Weighted clusters for the spin-1/2 ring-exchange model on the stacked star lattice, J = (1, 1, 1), K = 0.3

Spins 1/2 sit on the infinite stacked star lattice (identical layers directly above each other). Its 3D cell has six sites (A1 to A6), and A6(0,−1,0) is A6 shifted by (0,−1,0) cells. Each cell's 15 bonds form three symmetry classes:
class 1, J₁ = 1: A1–A2, A1–A3, A2–A3, A4–A5, A4–A6, A5–A6 (in a layer, making triangles)
class 2, J₂ = 1: A1–A6(0,−1,0), A2–A4, A3–A5(−1,0,0) (in a layer, making dimers)
class 3, J₃ = 1: A1–A1(0,0,1), A2–A2(0,0,1), A3–A3(0,0,1), A4–A4(0,0,1), A5–A5(0,0,1), A6–A6(0,0,1) (between layers, making chains)
H = Σ J Sᵢ·Sⱼ + K Σ R counts each bond once, with K = 0.3 and ħ = 1. Each cell has a term R on the rings A1–A1(0,0,1)–A2(0,0,1)–A2, A1–A1(0,0,1)–A3(0,0,1)–A3, A2–A2(0,0,1)–A3(0,0,1)–A3, A4–A4(0,0,1)–A5(0,0,1)–A5, A4–A4(0,0,1)–A6(0,0,1)–A6 and A5–A5(0,0,1)–A6(0,0,1)–A6. It is the cyclic permutation of the four spins plus its inverse. Bound the ground-state energy per site, e.

Bounds are rounded outwards (lower ones down, upper ones up). Unless stated otherwise, gaps and percentages come from the printed numbers.

Let c₁, c₂, c₃ be the means of ⟨S·S⟩ over each class and r that of ⟨R⟩ over the rings. Then e = c₁ + 0.5 c₂ + c₃ + 0.3 r. One bond has S·S = −3/4, 1/4 at total spin 0, 1, with levels −0.75, 0.25. R lies between −2 and 2. Term by term, e ≥ −(5/2) × 0.75 − 0.6 = −2.4750.

Any state bounds e from above. These repeat a unit along the given cell vectors, perhaps with commuting or disjoint gates on top, so that interval arithmetic can evaluate them on the infinite lattice.
optimized unit | repeated by | e ≤
twelve unentangled spins | (1,0,0) (0,1,0) (0,0,2) | −0.5 + 10⁻⁶
two 12-site clusters | (1,0,1) (1,−1,−1) (0,0,4) | −0.6051
two 12-site clusters joined by six 4-site gates | (1,0,0) (0,1,0) (0,0,4) | −0.6573

For Anderson's cluster bound, spread one cell's total couplings, 6 for c₁, 3 for c₂, 6 for c₃ and 1.8 for r, over the matching terms in a cluster, to make an operator W. Averaged over its symmetry copies, ⟨W⟩ = 6e in the ground state, so e ≥ λ/6 for its lowest eigenvalue λ. The weights can be tuned, and other terms added with weights that cancel over equivalent places, since neither changes that average. These are five of 38 clusters tried with tuned weights, each the best trade-off of bound and simplicity in its size range, except IV, picked as a weaker contrast:
I, a square with two of its ten neighbours and two further sites: A1, A2, A2(0,0,1), A1(0,0,1), A3, A3(0,0,1), A5(−1,0,0), A5(−1,0,1)
II, A1 with its five neighbours and four further sites: A1, A6(0,−1,0), A2, A3, A1(0,0,1), A1(0,0,−1), A2(0,0,1), A2(0,0,−1), A3(0,0,1), A3(0,0,−1)
III, a class-1 triangle with its nine neighbours: A1, A2, A3, A4, A5(−1,0,0), A6(0,−1,0), A1(0,0,1), A1(0,0,−1), A2(0,0,1), A2(0,0,−1), A3(0,0,1), A3(0,0,−1)
IV, a square with eight of its twelve neighbours: A1, A1(0,0,1), A6(0,−1,1), A6(0,−1,0), A2, A3, A2(0,0,1), A3(0,0,1), A4(0,−1,0), A5(0,−1,0), A4(0,−1,1), A5(0,−1,1)
V, a class-1 triangle with its nine neighbours and four further sites: A1, A2, A3, A4, A2(0,0,1), A2(0,0,−1), A5(−1,0,0), A6(0,−1,0), A1(0,0,1), A1(0,0,−1), A3(0,0,1), A3(0,0,−1), A5(−1,0,1), A5(−1,0,−1), A6(0,−1,1), A6(0,−1,−1)

The table has certified lower bounds on e, with the number of free weights in brackets. The gap is from a row's best bound to the best trial state's energy, relative to 0.7323, that state's depth below the infinite-temperature energy 0.075.
cluster | sites | bonds by class | equal weights | tuned weights | added pair terms | added four-site terms | gap | seconds
I | 8 | 6+2+4 | −0.9618 | −0.9231 (4) | −0.9170 (5) | −0.9048 (14) | 34% | 0.3
II | 10 | 9+1+6 | −1.0288 | −0.8656 (5) | −0.8572 (9) | −0.8333 (77) | 24% | 2
III | 12 | 9+3+6 | −0.8589 | −0.8322 (1) | none free | −0.8298 (3) | 24% | 0.5
IV | 12 | 12+2+6 | −0.9686 | −0.9056 (3) | −0.9025 (4) | −0.8979 (13) | 33% | 1
V | 16 | 9+7+10 | −0.9009 | −0.8178 (8) | −0.8076 (27) | not run | 21% | 27
On V, tuned weights close 34% of the gap from −0.9009 and added pair terms 4.2%. The 10 sites of II beat the 12 of IV by 0.0646.

Number the sites of V from 1 to 16. Each row's terms share its weight evenly.
for | terms | equal weight | mean in a ground state of that W | tuned weight
c₁ | 1–2, 2–3 | 4/3 | −0.139 | 2.86
c₁ | 1–3 | 2/3 | −0.315 | 1.38
c₁ | 5–9, 5–11, 6–10, 6–12 | 8/3 | −0.270 | 1.07
c₁ | 9–11, 10–12 | 4/3 | −0.113 | 0.69
c₂ | 1–8, 3–7 | 6/7 | −0.123 | 1.58
c₂ | 2–4 | 3/7 | −0.500 | 0.81
c₂ | 9–15, 10–16, 11–13, 12–14 | 12/7 | −0.270 | 0.61
c₃ | 1–9, 1–10, 3–11, 3–12 | 2.4 | −0.199 | 3.95
c₃ | 2–5, 2–6 | 1.2 | −0.139 | 1.95
c₃ | 7–13, 7–14, 8–15, 8–16 | 2.4 | −0.456 | 0.1
r | 1–9–5–2, 2–5–11–3, 6–2–3–12, 10–1–2–6 | 1.2 | −0.816 | 1.16
r | 1–9–11–3, 10–1–3–12 | 0.6 | −1.061 | 0.64
Equal weights let c₃ be −0.456 on 7–13 but −0.139 on the equivalent 2–5. Tuning gives these two terms the weights 0.025 and 0.98, and both means become −0.229 in a mixture of the tuned W's lowest states. For total Sᶻ = 0, 1, 2, 3, 4, W's lowest levels are −4.9071, −4.9062, −4.8486, −4.7277, −4.3467, and no other sector goes below the least of them. With these rounded weights, interval Cholesky factorization proves W ≥ −4.9072, so e ≥ −0.8179. The table's −0.8178 comes from a separate certificate, with the weights tuned to seven decimals.

That optimum still tells apart operators that the lattice makes equivalent. Added terms equalize the sets (a), (b) and (c) in turn, each the best of up to four tried, using ten of the 19 further free weights.
set | added terms | mean just before its turn | weight
(a) | S·S on 1–13, 1–14, 3–15, 3–16 | −0.047 | 0.78
(a) | S·S on 2–13, 2–14, 2–15, 2–16 | −0.030 | 1.05
(a) | S·S on 4–9, 4–10, 4–11, 4–12 | −0.085 | −0.49
(a) | S·S on 5–7, 5–8, 6–7, 6–8 | −0.086 | −0.75
(a) | S·S on 7–9, 7–10, 8–11, 8–12 | −0.087 | −0.59
(b) | S·S on 1–5, 1–6, 3–5, 3–6 | 0.050 | −0.69
(b) | S·S on 1–11, 1–12, 3–9, 3–10 | 0.060 | 0.08
(b) | S·S on 2–9, 2–10, 2–11, 2–12 | 0.067 | 0.61
(c) | S·S on 1–4, 3–4 | 0.071 | −0.25
(c) | S·S on 1–7, 3–8 | 0.086 | 0.13
(c) | S·S on 2–7, 2–8 | 0.078 | 0.08
(c) | S·S on 5–13, 5–15, 6–14, 6–16 | 0.079 | 0.01
(c) | S·S on 9–13, 10–14, 11–15, 12–16 | 0.078 | 0.03
The twelve earlier weights are now 3.08, 1.53, 0.88, 0.51, 1.65, 0.96, 0.39, 3.9, 2.07, 0.03, 1.2, 0.6. With this rounding, W ≥ −4.8511, so e ≥ −0.8086, a gain of 0.0093. With unrounded weights, the three steps bring 86%, 12% and 2% of the gain. The table's −0.8076 comes from a separate certificate, with all 27 free weights tuned to seven decimals.

The best lower bound is the table's entry for V with added pair terms, whose certificate isn't printed. So −0.8076 ≤ e ≤ −0.6573, which is 0.1573 to 0.3076 below the unentangled state's −0.5. Diagonalizing 18 sites with periods (1,0,0) (0,1,0) (0,0,3) gives an uncertified −0.7809.
uncertified mean | optimum of cluster V | best trial state | difference × coefficient in e
c₁ | −0.1765 | −0.1335 | 0.0430
c₂ | −0.3391 | −0.3631 | −0.0120
c₃ | −0.2238 | −0.2917 | −0.0679
r | −0.7923 | −0.1688 | 0.1871
The last column adds up to 0.1502, which differs from cluster V's gap of 0.1503 owing to rounding.

Retuning cluster III, without added terms, at other values of K gives these bounds, beside its uncertified means:
K | e ≥ | c₁ | c₂ | c₃ | r
−0.3 | −0.9162 | −0.21 | −0.22 | −0.38 | 0.74
−0.1 | −0.7907 | −0.20 | −0.31 | −0.39 | 0.47
0.1 | −0.7472 | −0.17 | −0.44 | −0.35 | −0.07
0.5 | −1.0018 | −0.18 | −0.30 | −0.22 | −0.90
0.7 | −1.2020 | −0.24 | −0.28 | −0.10 | −1.03
1.1 | −1.6185 | −0.25 | −0.26 | −0.09 | −1.05
Used as a trial state at another K, the original ground state has energy e + (r)(K − 0.3), which can't be below that row's bound. Since e ≤ −0.6573, K = 1.1 gives r ≥ (−1.6185 + 0.6573)/0.8 ≥ −1.202 and K = −0.1 gives r ≤ (−0.7907 + 0.6573)/(−0.4) ≤ 0.334.